Ground-state bootstrap of a loop of five Josephson junctions

Superconducting islands 1, 2, 3 and 4 and the ground, 0, are joined by the junctions 1–0, 1–2, 2–3, 3–4 (flux phase π) and 4–0. A junction of the default area, 1, has capacitance C and Josephson energy 1, in units of e²/2C. H = 4nᵀc⁻¹n + V, where c is the capacitance matrix in units of C, nⱼ = −i ∂/∂φⱼ counts Cooper pairs, with no cut-off, and
  V = −cos φ₁ − cos φ₄ − cos(φ₁ − φ₂) − cos(φ₂ − φ₃) + cos(φ₃ − φ₄).
Bound the ground energy E₀ on both sides.

Bounds, including derived ones, are rounded outwards (lower ones down, upper ones up). Gaps and growth factors come from the printed numbers.

Here c = [2, −1, 0, 0; −1, 2, −1, 0; 0, −1, 2, −1; 0, 0, −1, 2], so the charging energy is 3.2n₁² + 4.8n₁n₂ + 3.2n₁n₃ + 1.6n₁n₄ + 4.8n₂² + 6.4n₂n₃ + 3.2n₂n₄ + 4.8n₃² + 4.8n₃n₄ + 3.2n₄². The ground state is invariant under (φ₁, φ₂, φ₃, φ₄) → (−φ₁, −φ₂, −φ₃, −φ₄) and (φ₁, φ₂, φ₃, φ₄) → (φ₄, φ₃ + π, φ₂ + π, φ₁). For an angle θ, write i[H, θ] = 2κm with [θ, m] = i, and V′ = i[m, V]. The stationarity of m sin tθ is the recursion 2κt⟨m cos tθ m⟩ = ⟨V′ sin tθ⟩ − ½κt³⟨cos tθ⟩. For instance, at t = 1:
  θ = φ₁: κ = 3.2, m = n₁ + 0.75n₂ + 0.5n₃ + 0.25n₄, V′ = sin φ₁ + 0.25 sin φ₄ + 0.25 sin(φ₁ − φ₂) + 0.25 sin(φ₂ − φ₃) − 0.25 sin(φ₃ − φ₄)
    ⟨m cos θ m⟩ = (20 − 64⟨cos φ₁⟩ + 5⟨cos φ₂⟩ − 20⟨cos 2φ₁⟩ − 5⟨cos(φ₁ + φ₄)⟩ + 5⟨cos(φ₁ − φ₄)⟩ − 5⟨cos(2φ₁ − φ₂)⟩ − 5⟨cos(φ₁ + φ₂ − φ₃)⟩ + 5⟨cos(φ₁ + φ₃ − φ₄)⟩ − 5⟨cos(φ₁ − φ₃ + φ₄)⟩ + 5⟨cos(φ₁ − φ₂ + φ₃)⟩)/256
  θ = φ₁ − φ₂: κ = 3.2, m = 0.25n₁ − 0.75n₂ − 0.5n₃ − 0.25n₄, V′ = 0.25 sin φ₁ − 0.25 sin φ₄ + sin(φ₁ − φ₂) − 0.25 sin(φ₂ − φ₃) + 0.25 sin(φ₃ − φ₄)
    ⟨m cos θ m⟩ = (20 + 5⟨cos φ₂⟩ + 5⟨cos(φ₁ − φ₃)⟩ − 64⟨cos(φ₁ − φ₂)⟩ − 5⟨cos(2φ₁ − φ₂)⟩ + 5⟨cos(φ₁ − φ₂ + φ₄)⟩ − 5⟨cos(φ₁ − φ₂ − φ₄)⟩ − 20⟨cos(2φ₁ − 2φ₂)⟩ − 5⟨cos(φ₁ − φ₂ + φ₃ − φ₄)⟩ + 5⟨cos(φ₁ − φ₂ − φ₃ + φ₄)⟩ − 5⟨cos(φ₁ − 2φ₂ + φ₃)⟩)/256

For a real periodic F, H is the local energy ε = (H exp F)/exp F plus a positive form in the operators ∂ⱼ − ∂ⱼF. Take
  F = 0.24 cos φ₁ + 0.24 cos φ₄ + 0.24 cos(φ₁ − φ₂) + 0.24 cos(φ₂ − φ₃) − 0.24 cos(φ₃ − φ₄)
  ∂₁F = −0.24 sin φ₁ − 0.24 sin(φ₁ − φ₂)
  ∂₂F = 0.24 sin(φ₁ − φ₂) − 0.24 sin(φ₂ − φ₃)
  ∂₃F = 0.24 sin(φ₂ − φ₃) + 0.24 sin(φ₃ − φ₄)
  ∂₄F = −0.24 sin φ₄ − 0.24 sin(φ₃ − φ₄)
  ε = −0.4608 − 0.232 cos φ₁ − 0.04608 cos φ₂ + 0.04608 cos φ₃ − 0.232 cos φ₄ + 0.09216 cos 2φ₁ + 0.04608 cos(φ₁ + φ₄) − 0.04608 cos(φ₁ − φ₄) − 0.04608 cos(φ₁ − φ₃) − 0.232 cos(φ₁ − φ₂) + 0.04608 cos(φ₂ − φ₄) − 0.232 cos(φ₂ − φ₃) + 0.232 cos(φ₃ − φ₄) + 0.09216 cos 2φ₄ + 0.04608 cos(2φ₁ − φ₂) + 0.04608 cos(φ₁ + φ₂ − φ₃) − 0.04608 cos(φ₁ + φ₃ − φ₄) + 0.04608 cos(φ₁ − φ₃ + φ₄) − 0.04608 cos(φ₁ − φ₂ + φ₃) − 0.04608 cos(φ₁ − φ₂ + φ₄) + 0.04608 cos(φ₁ − φ₂ − φ₄) − 0.04608 cos(φ₂ − φ₃ + φ₄) + 0.04608 cos(φ₂ − φ₃ − φ₄) − 0.04608 cos(φ₃ − 2φ₄) + 0.09216 cos(2φ₁ − 2φ₂) + 0.04608 cos(φ₁ − φ₂ + φ₃ − φ₄) − 0.04608 cos(φ₁ − φ₂ − φ₃ + φ₄) + 0.04608 cos(φ₁ − 2φ₂ + φ₃) + 0.09216 cos(2φ₂ − 2φ₃) − 0.04608 cos(φ₂ − 2φ₃ + φ₄) + 0.09216 cos(2φ₃ − 2φ₄)
A sum of squares proves ε ≥ −1.16, so E₀ ≥ −1.16.

At level L, an operator O combines products of up to L of V's exponentials, and of up to L − 1 with one nⱼ. Every state has ⟨O†O⟩ ≥ 0, and the ground state is stationary and has ⟨O†[H, O]⟩ ≥ 0 too. The least and greatest ⟨H⟩ that they allow bound E₀, by exactly checked semidefinite duals. The gap is from the lower bound to the best trial energy, relative to the energy gained from V, −E₀ ≈ 0.738.

L | operators | lower, from ⟨O†O⟩ alone | lower | upper | gap | seconds
1 | 15 | −1.443 | −1.023 | none | 0.39 | 0.2
2 | 105 | −0.756 | −0.7427 | 1.919 | 0.0060 | 30

Trial states give E₀ ≤ −0.315 (a product state) and E₀ ≤ −0.7383 (all |nⱼ| ≤ 6). The bootstrap's upper bound can't pass about 0.038, the ground energy with n shifted by (0, 0, 0.5, 0), whose commutators are the same. With constraints left out at level 2:

restriction | lower | distance from the best trial energy grows by
no exponential multiplies an nⱼ | −0.764 | ×5.8
⟨O†[H, O]⟩ ≥ 0 only at level 1, stationarity kept | −0.754 | ×3.6
no new operator uses φ₁ or φ₄ | −0.788 | ×11

The constraints bound other means too. The last two columns are uncertified.

mean of | certified at level 2, with ⟨H⟩ ≤ the trial energy | an optimum of ⟨O†O⟩ ≥ 0 at level 1 | product state
cos φ₁ | [0.268, 0.299] | 0.47 | 0.30
cos(φ₁ − φ₂) | [0.268, 0.299] | 0.47 | 0.016
cos(φ₂ − φ₃) | [0.263, 0.305] | 0.47 | −0.0027
n₁² | [0.078, 0.093] | 0.11 | 0.047

O = −sin φ₁ + sin φ₄ + sin(φ₁ − φ₂) + sin(φ₂ − φ₃) − sin(φ₃ − φ₄) has zero mean, ⟨O[H, O]⟩ ≤ 7.285 and ⟨O²⟩ ≥ 2.408, so E₁ − E₀ ≤ 3.026 (diagonalization gives 2.488). With a flux phase of 0 on junction 3–4 instead, level 2 and a trial state put E₀ in [−0.7883, −0.7804], lower by at least 0.0377.